Is there a gap in a qutrit chain with the moves 010 ↔ 022 and 020 ↔ 102?

Each site of an infinite chain has the states |0⟩, |1⟩, |2⟩, and H = Σhᵢ, where hᵢ acts on 3 consecutive sites as P₁ + P₂ + P₃, with orthogonal projectors on
P₁: 2|010⟩ − |022⟩
P₂: |020⟩ − |102⟩
P₃: the span of |101⟩, |110⟩, |210⟩
Bound Δ, the infimum of the positive spectrum over all finite defects and domain walls between zero-energy states.

All bounds are rounded outwards (lower ones down, upper ones up). The percentage width comes from the printed bounds, as does the percentage after “at least”, which is rounded down.

Up to period 3, the repeating patterns on which no term acts are 0, 1, 2, 12, 012, 112 and 122.

Upper bounds. H maps a finite defect in such patterns only to other shapes and positions of it, and any positive level among these is at least Δ. A search of hundreds of defects for low levels gave these examples:
- …000 10 111… and …000 22 111… form a closed class, which stays in place. On it 5H = [[9,−2], [−2,1]]. Here the lowest level is (5 − 2√5)/5 ≤ 0.1056.
- …000 200 111…, …000 1020 111…, …000 2220 111… and …000 1102 111… form a closed class, which stays in place. On it 10H = [[5,−5,0,0], [−5,18,−4,−5], [0,−4,2,0], [0,−5,0,15]]. Here the lowest level is at most 0.04517, a root of 20x⁴ − 80x³ + 89x² − 26x + 1.
- …000 202 111…, …000 1022 111…, …000 2222 111…, …000 1010 111… and …000 2210 111… form a closed class, which stays in place. On it 10H = [[5,−5,0,0,0], [−5,15,−4,−4,0], [0,−4,2,0,0], [0,−4,0,36,−4], [0,0,0,−4,22]]. Here the lowest level is at most 0.0234518.

On 4 sites, h₁+h₂ splits the strings on which it acts into connected classes. Those with the lowest nonzero levels are:
0020 0102 0222: [[5,−5,0], [−5,13,−4], [0,−4,2]]/10, characteristic polynomial x(5x² − 10x + 3), eigenvalues 0, (5 − √10)/5, (5 + √10)/5
0101 0221: [[9,−2], [−2,1]]/5, characteristic polynomial 5x² − 10x + 1, eigenvalues (5 − 2√5)/5, (5 + 2√5)/5
0200 1020 1102: [[1,−1,0], [−1,2,−1], [0,−1,3]]/2, characteristic polynomial (x − 1)(4x² − 8x + 1), eigenvalues (2 − √3)/2, 1, (2 + √3)/2
0202 1010 1022: [[5,0,−5], [0,18,−4], [−5,−4,7]]/10, characteristic polynomial (x − 1)(10x² − 20x + 1), eigenvalues (10 − 3√10)/10, 1, (10 + 3√10)/10
2020 2102: [[1,−1], [−1,3]]/2, characteristic polynomial 2x² − 4x + 1, eigenvalues (2 − √2)/2, (2 + √2)/2

On 5 sites, h₁+h₂+h₃ has these lowest classes:
00101 00221 (and 3 more with this spectrum): [[9,−2], [−2,1]]/5, characteristic polynomial 5x² − 10x + 1, eigenvalues (5 − 2√5)/5, (5 + 2√5)/5
00200 01020 01102 02220: [[5,−5,0,0], [−5,18,−5,−4], [0,−5,15,0], [0,−4,0,2]]/10, characteristic polynomial 20x⁴ − 80x³ + 89x² − 26x + 1, eigenvalues 0.0452, 0.380, 1.26, 2.32
00202 01010 01022 02210 02222: [[5,0,−5,0,0], [0,26,−4,−4,0], [−5,−4,15,0,−4], [0,−4,0,12,0], [0,0,−4,0,2]]/10, characteristic polynomial 250x⁵ − 1500x⁴ + 2975x³ − 2260x² + 529x − 10, eigenvalues 0.0207, 0.373, 1.08, 1.69, …
02001 10201 11021: [[1,−1,0], [−1,2,−1], [0,−1,3]]/2, characteristic polynomial (x − 1)(4x² − 8x + 1), eigenvalues (2 − √3)/2, 1, (2 + √3)/2
02010 02022 10020 10102 10210 10222: [[13,−4,0,0,−5,0], [−4,7,0,0,0,−5], [0,0,5,−5,0,0], [0,0,−5,23,0,−4], [−5,0,0,0,15,0], [0,−5,0,−4,0,7]]/10, characteristic polynomial 100x⁶ − 700x⁵ + 1820x⁴ − 2180x³ + 1209x² − 267x + 14, eigenvalues 0.0743, 0.375, 0.811, 1.25, …
02021 10101 10221: [[5,0,−5], [0,28,−4], [−5,−4,7]]/10, characteristic polynomial 10x³ − 40x² + 33x − 2, eigenvalues 0.0658, 1.06, 2.88

Lower bounds. Let εₘ be the least nonzero level of m consecutive terms with open ends. Terms more than 2 apart commute, so their products are ≥ 0, and ‖h‖ ≤ 1. Squaring the block and adding its translates, as Knabe did, then gives Δ ≥ (mεₘ − 2²)/(m − 2), which no length below makes positive. More flexibly, a semidefinite program makes Σᵢⱼhᵢhⱼ/(m − |i − j|) − γΣhᵢ/m + Y⊗1 − 1⊗Y ≥ 0 on the block, where Y acts on the excited states of m − 1 terms, within each class of strings that they connect. Over all translates Y cancels and only distant products are missing, so H² ≥ γH and Δ ≥ γ.
m | largest matrix | εₘ ≥ | in the class of | unknowns in Y | γ | seconds
3 | 6 | 0.0206 | 00202 | 37 | fails (≈ −0.62) | 0.05
4 | 13 | 0.0206 | 000202 | 185 | fails (≈ −0.13) | 0.1
5 | 24 | 0.0206 | 0000202 | 843 | 0.0105 | 2
6 | 52 | 0.0206 | 00000202 | 3688 | 0.0234517 | 14

What mattered at m = 5. Each version of that inequality is limited by a worst block state (uncertified), whose products at distance 0, 1, … add up to about the best γ, in units of its energy. With Y = 0 it has ≈0, ≈0, 22, 18, 60% of its energy on successive terms (averaged over degenerate states), whereas Y forces equal shares.
version | % of its energy in the leading parts of h | products by distance | γ
Y = 0 | P₁: 81, P₃: 19, the rest: <1 | 1.000, −0.421, −1.064, ≈0, ≈0 | none
no products beyond distance 2 | P₁: 62, P₂: 20, P₃: 18 | 1.000, −0.419, −0.754 | none
full | P₁: 72, P₂: 16, P₃: 12 | 1.0000, −0.3931, −0.7016, 0.0751, 0.0301 | 0.0105

So 0.0234517 ≤ Δ ≤ 0.0234518, a width of under 0.001% of the upper bound. The level ε₆ ≤ 0.0207, with ≈0, ≈0, ≈0, 17, 19, 64% of its energy on successive terms (averaged over its degenerate states), lies at least 11% below Δ: the ends put it inside the bulk gap.